An acceptor in a spherical valence band under uniaxial strain

The Luttinger parameters are γ₁ = 1 and γ₂ = γ₃ = 0.25. With spin-3/2 matrices J, in effective atomic units, H = 0.8125p² − 0.25(p·J)² − 0.05J_z² − 1/r. Enclose E, the lowest level with F_z = L_z + J_z = 1/2 and even parity, in the 3D continuum.

Bounds are rounded outwards (lower ones down, upper ones up). Gaps and percentages come from the printed numbers.

The bands' inverse masses are 0.5 and 1.5. At p = 0 the states J_z = 3/2, 1/2, −1/2, −3/2 have energies −0.1125, −0.0125, −0.0125 and −0.1125, so the lowest edge is E₀ = −0.1125. The kinetic energy is ½p·Gp for a 12×12 matrix G, whose symmetric choice has eigenvalues 0 (×4), 1.25 (×6) and 2.25 (×2). The momenta commute, so ½iε_abc J_c can be added to G_ab for free, which makes them 0.5 (×10) and 3.5 (×2).

The kinetic energy is at least 0.25p², and the sector's lowest Coulomb level has n = 1, so E ≥ −1/(2·0.5·1²) − 0.1125 ≥ −1.1125. From above, the trial function e^(−λr) with nℓ, m, spin = 1s, 0, 1/2 has ⟨H⟩ = 0.5λ² − λ − 0.0125, and λ = 1 gives E ≤ −0.5125.

To prove E ≥ ε, show that H − ε has no negative eigenvalue. For a share t of the kinetic energy, write H − ε = [t(p² + λ²)/2 − 1/r] + W. The bracket is diagonal in the Sturmians, which are Coulomb functions with the common exponent λ and ⟨1/r⟩ = 1. Its entries are tλn − 1, with n = radial nodes + ℓ + 1, so only the first few are negative. W is a sum of squares ‖Xψ‖². Projecting each Xψ on a few Sturmians can only lower it, and leaves a finite matrix (Bazley–Fox).

Take t = 0.49, λ = 1.7 and ε = −0.8206, so that W = ½p·(G − 0.49)p + diag(0.00005, 0.10005, 0.10005, 0.00005). Drop the last term, which is positive. Let c₁ to c₇ be ψ's coefficients on (nℓ, m, spin) = (1s, 0, 1/2), (2s, 0, 1/2), (3s, 0, 1/2), (3d, 2, −3/2), (3d, 1, −1/2), (3d, 0, 1/2), (3d, −1, 3/2). The bracket is nonnegative on all others, and on these it gives
  −0.167c₁² + 0.666c₂² + 1.499c₃² + 1.499c₄² + 1.499c₅² + 1.499c₆² + 1.499c₇².
Projected on n ≤ 2, the term in p·(G − t)p adds
  0.3251(c₁ − (√3/3)c₃ + 1.132c₄ − (50√6/153)c₆ + 1.132c₇)²
  + 0.8668(c₄ − 0.8492c₅ + 0.6866c₆ − 0.4807c₇)²
  + 0.02088(c₅ − 0.7238c₆ + 0.6812c₇)²
  + 0.01811(c₆ − 0.5545c₇)²
  + 0.01379(c₇)².
The sum has the diagonal 0.158, 0.666, 1.61, 2.78, 2.14, 2.14, 2.14. Eliminating c₇ down to c₁ gives the pivots 2.14, 1.98, 1.99, 2.51, 1.56, 0.666, 0.018. With no negative pivots, E ≥ −0.8206.

Now every square is projected on n ≤ N + 1 and ℓ ≤ max ℓ + 1. The upper bound is Rayleigh–Ritz's on n ≤ N, with its own λ, and both are checked in interval arithmetic.
N | max ℓ | functions | λ | t | lower | upper | gap/binding | seconds, given λ
1 | 0 | 1 | 1.6 | 0.48 | −0.727 | −0.51 | 0.39 | 0.04
2 | 1 | 2 | 1.5 | 0.498 | −0.699 | −0.51 | 0.34 | 0.04
3 | 2 | 7 | 1.5 | 0.49 | −0.685 | −0.659 | 0.047 | 0.04
5 | 4 | 21 | 1.5 | 0.49 | −0.6759 | −0.6696 | 0.011 | 0.05
7 | 5 | 39 | 1.5 | 0.49 | −0.6734 | −0.67088 | 0.0045 | 0.05
10 | 6 | 82 | 1.5 | 0.49 | −0.67217 | −0.67114 | 0.0018 | 0.07
14 | 7 | 134 | 1.5 | 0.49 | −0.67166 | −0.671254 | 7.3e-4 | 0.1
20 | 8 | 260 | 1.5 | 0.49 | −0.67143 | −0.671278 | 2.7e-4 | 0.2
28 | 10 | 468 | 1.5 | 0.49 | −0.671340 | −0.671282 | 1.0e-4 | 0.5
34 | 12 | 682 | 1.5 | 0.49 | −0.671316 | −0.671283 | 5.9e-5 | 1
The binding energy obeys 0.558783 ≤ E₀ − E ≤ 0.558816, and relative gaps use its lower end. The earlier lower bounds fall short of the best upper one by 79% (heaviest mass) and 27% (the worked projection).

Keeping only the lowest angular momenta, at N = 20 and the same λ, with t searched afresh:
max ℓ | its weight in ψ at N = 34 (uncertified) | lower | upper
0 | 0.8753 | −0.675 | −0.51
2 | 0.1246 | −0.67143 | −0.671261
4 | 1.6e-5 | −0.67143 | −0.671278
6 | 1.7e-9 | −0.67143 | −0.671278

The best Ritz function's moments (uncertified), with the first trial's in brackets, are ⟨1/r⟩ ≈ 1.30 (1.00), ⟨r⟩ ≈ 1.21 (1.50), ⟨p²⟩ ≈ 2.13 (1.00), ⟨J_z⟩ ≈ 0.451 (0.500) and ⟨J_z²⟩ ≈ 0.456 (0.250).

Varying the coefficient of J_z²:
coefficient of J_z² | E₀ | binding at least | at most
0 | 0 | 0.64926 | 0.64934
−0.025 | −0.05625 | 0.60383 | 0.60390
−0.05 | −0.1125 | 0.55878 | 0.55882
−0.1 | −0.225 | 0.47004 | 0.47016
−0.2 | −0.45 | 0.30046 | 0.30068

The sector's lowest level of H + gJ_z² is concave in g, and its slope is the mean ⟨J_z²⟩. So the chords between lower bounds at ±g and E ≤ −0.671283 enclose that mean.
g | lower at g | lower at −g | mean ≥ | ≤
0.01 | −0.666789 | −0.675916 | 0.449 | 0.464
0.002 | −0.670405 | −0.672230 | 0.439 | 0.474
0.0002 | −0.671225 | −0.671408 | 0.29 | 0.63